The saturation field of the Hubbard model on a two-dimensional net with 8-rings and three sites per cell

Spin-½ electrons move on an infinite two-dimensional lattice with sites A, B and C in each cell. Each cell's bonds, with the far end's cell offset in brackets, are of three types:
  α: A–B, C–A(0,1)
  β: B–C
  γ: A–A(1,1)
Coordination numbers are 4 for A, and 2 for B and C.

  H = −Σ_bonds t T_ij + Σ_sites (U/2) q_i²,

with T_ij = Σ_σ (c†_iσ c_jσ + h.c.) and q_i = n_i − 1. Here t = 1 and U = 12. There is n = 1 electron per site. A field adds −ω times the total Sᶻ. What is the least ω = ω_c at which the state with all spins up is a ground state?

Bounds are rounded outwards (lower ones down, upper ones up), and Lanczos's values of Δ up; a tiny safety margin can shift even round values. Percentages come from the printed bounds.

A lower bound on ω_c. The polarized state cannot hop, and is an eigenstate of H with energy 0 per site. If one flipped spin changes H by Δ, a dilute gas of them wins for ω < −Δ. Apply 3 S⁻_A − S⁻_B + S⁻_C, summed over the cells R with phase exp(ik·R) at k = (0, π). Lanczos's recursion from this state has the diagonal elements 0, 12, 11220/937, ≈11.497, ≈7.7627 and squared couplings 144/11, 937/99, ≈8.9144, ≈14.775. Numbers marked ≈ are rounded from exact fractions, which the later steps use. Two vectors give Δ = 6 − √(36 + 144/11) ≤ −1.0064, and further ones −1.0612, −1.0645 and −1.0651.
A larger basis has every configuration, up to translation, that H reaches in a few steps from a flip within one site. With 107 of them, the lowest Δ is about −0.496 at k = (0, 0), −0.789 at (0, π/2), −1.067 at (0, π), −0.636 at (2π/3, −2π/3), −0.926 at (2π/3, 2π/3), −1.039 at (π, 0) and −0.655 at (π, π). At k = (0, π) the proved bounds are:
steps | configurations | ω_c is at least
1 | 11 | 1.0087
2 | 27 | 1.0640
3 | 59 | 1.0670
4 | 107 | 1.0671
Going on to 779 configurations adds nothing at this precision.
The flip can also fall apart. A hole at k = (0, π) changes H by at most 3.0000, and a distant down electron at k = (0, 0) by at most 3.0000, which together prove nothing.

An upper bound. Spread the terms of one cell of H − ωSᶻ over equivalent places in a cluster operator h, or in several (I, II, …). The whole is then a positive sum of symmetric copies of these, so if all spins up is lowest in each, it is an exact ground state. The table has the least ω for which this was proved, with each type of term's total shared equally and with the shares optimized. In equal sharing, each of several clusters counts once for every symmetric copy that it has per cell. The equivalent sites are B ~ C. Sites are named by position, so B10 is site B of cell (1,0).
row | sites | bonds | equal weights | optimized | excess over 1.0671 | seconds
(a) | B00 C00; A00 B00; A00 A11 | 1β; 1α; 1γ | 4.001 | 2.250 | 111% | 0.1
(b) | A00 B00 C00; A00 B00 A11 | 1α 1β; 1α 1γ | 2.480 | 1.804 | 69% | 0.2
(c) | A00 B00 C00 A11 | 1α 1β 1γ | 2.811 | 1.739 | 63% | 0.2
(d) | A00 B00 C00 A11 B11 | 2α 1β 1γ | 1.905 | 1.709 | 60% | 0.3
(e) | A00 B00 C00 A01 A11 | 2α 1β 1γ | 2.882 | 1.716 | 61% | 0.3
(f) | A00 B00 C00 A11 B11 C11 | 2α 2β 1γ | 2.099 | 1.703 | 60% | 0.5
(g) | A00 B10 C10 A11 B11 A22 | 2α 1β 2γ | 2.840 | 1.227 | 15% | 0.9
(h) | A00 B00 C00 A01 A11 B11 C11 | 3α 2β 1γ | 3.028 | 1.699 | 59% | 3
(i) | A00 B10 C10 A11 B11 C11 A22 | 2α 2β 2γ | 3.338 | 1.205 | 13% | 2

Row (a), with sites numbered from 1 as listed, has bonds β 12 in I, α 12 in II and γ 12 in III. At ω = 2.26, take
  h on I = −T_12 + 2.421(q_1² + q_2²)/2 − 2.265(Sᶻ_1 + Sᶻ_2)/2.
  h on II = −2 T_12 − 0.159 q_1² + 9.579 q_2² − 1.07 Sᶻ_1 − 2.255 Sᶻ_2.
  h on III = −T_12 + 6.159(q_1² + q_2²)/2 − 1.19(Sᶻ_1 + Sᶻ_2)/2.
All spins up has −1.1325, −1.6625 and −0.595. With Sᶻ lower by ½, 1, 3/2, … the lowest levels exceed that by about 0.78, 0.005, 1.91, 2.27 on I; 0.002, 0.006, 2.21, 3.33 on II; 2.38, 0.003, 2.97, 1.19 on III. So ω_c ≤ 2.26. The table's 2.250 has a separate certificate, not shown, with less rounded coefficients.

Row (b) has bonds α 12, β 23 in I and α 12, γ 13 in II. At ω = 1.81, take
  h on I = −0.674 T_12 − T_23 − 0.02 q_1² + 5.943 q_2² + 0.94 q_3² − 0.197 Sᶻ_1 − 1.447 Sᶻ_2 − 0.615 Sᶻ_3.
  h on II = −1.326 T_12 − T_13 + 6.174 q_1² − 0.154 q_3² + 5.117 q_2² − 0.989 Sᶻ_1 − 0.624 Sᶻ_3 − 1.558 Sᶻ_2.
All spins up has −1.1295 and −1.5855. The levels exceed that by about 0.001, 0.002, 0.25, 0.32, 2.03, 2.26 on I; 0.001, 0.003, 0.56, 1.10, 2.54, 3.17 on II. So ω_c ≤ 1.81. The table's 1.804 has a separate certificate.

Row (f) has bonds α 12 45, β 23 56, γ 14. At ω = 1.71, take
  h = −2(T_12 + T_45)/2 − (T_23 + T_56)/2 − T_14 + 6(q_1² + q_4²)/2 + 12.072(q_2² + q_5²)/2 − 0.072(q_3² + q_6²)/2 − 1.71(Sᶻ_1 + Sᶻ_4)/2 − 3.068(Sᶻ_2 + Sᶻ_5)/2 − 0.352(Sᶻ_3 + Sᶻ_6)/2.
All spins up has −2.565. The levels exceed that by about 0.01, 0.004, 0.02, 0.04, 0.12, 0.20, 1.20, 1.31, 3.00, 3.16, 4.95, 5.13. So ω_c ≤ 1.71. The table's 1.703 has a separate certificate.

Row (g) has bonds α 34 45, β 23, γ 14 46. At ω = 1.23, take
  h = −1.356 T_34 − 0.644 T_45 − T_23 − (T_14 + T_46)/2 + 0.65(q_1² + q_6²)/2 + 5.35 q_4² + 0.108 q_2² + 9.549 q_3² + 2.343 q_5² − 0.392(Sᶻ_1 + Sᶻ_6)/2 − 0.838 Sᶻ_4 − 0.422 Sᶻ_2 − 1.532 Sᶻ_3 − 0.506 Sᶻ_5.
All spins up has −1.845. The levels exceed that by about 0.21, 0.001, 0.22, 0.15, 0.37, 0.33, 0.76, 0.72, 1.58, 1.62, 3.47, 3.69. So ω_c ≤ 1.23. The table's 1.227 has a separate certificate.

Row (i) is best, and equal weights reach only 1.905. Result: 1.0671 ≤ ω_c ≤ 1.205. So no larger complex can lie more than 0.1379 per flip below the best of the trial states. The upper bound comes from row (i), by a separate certificate that is not shown.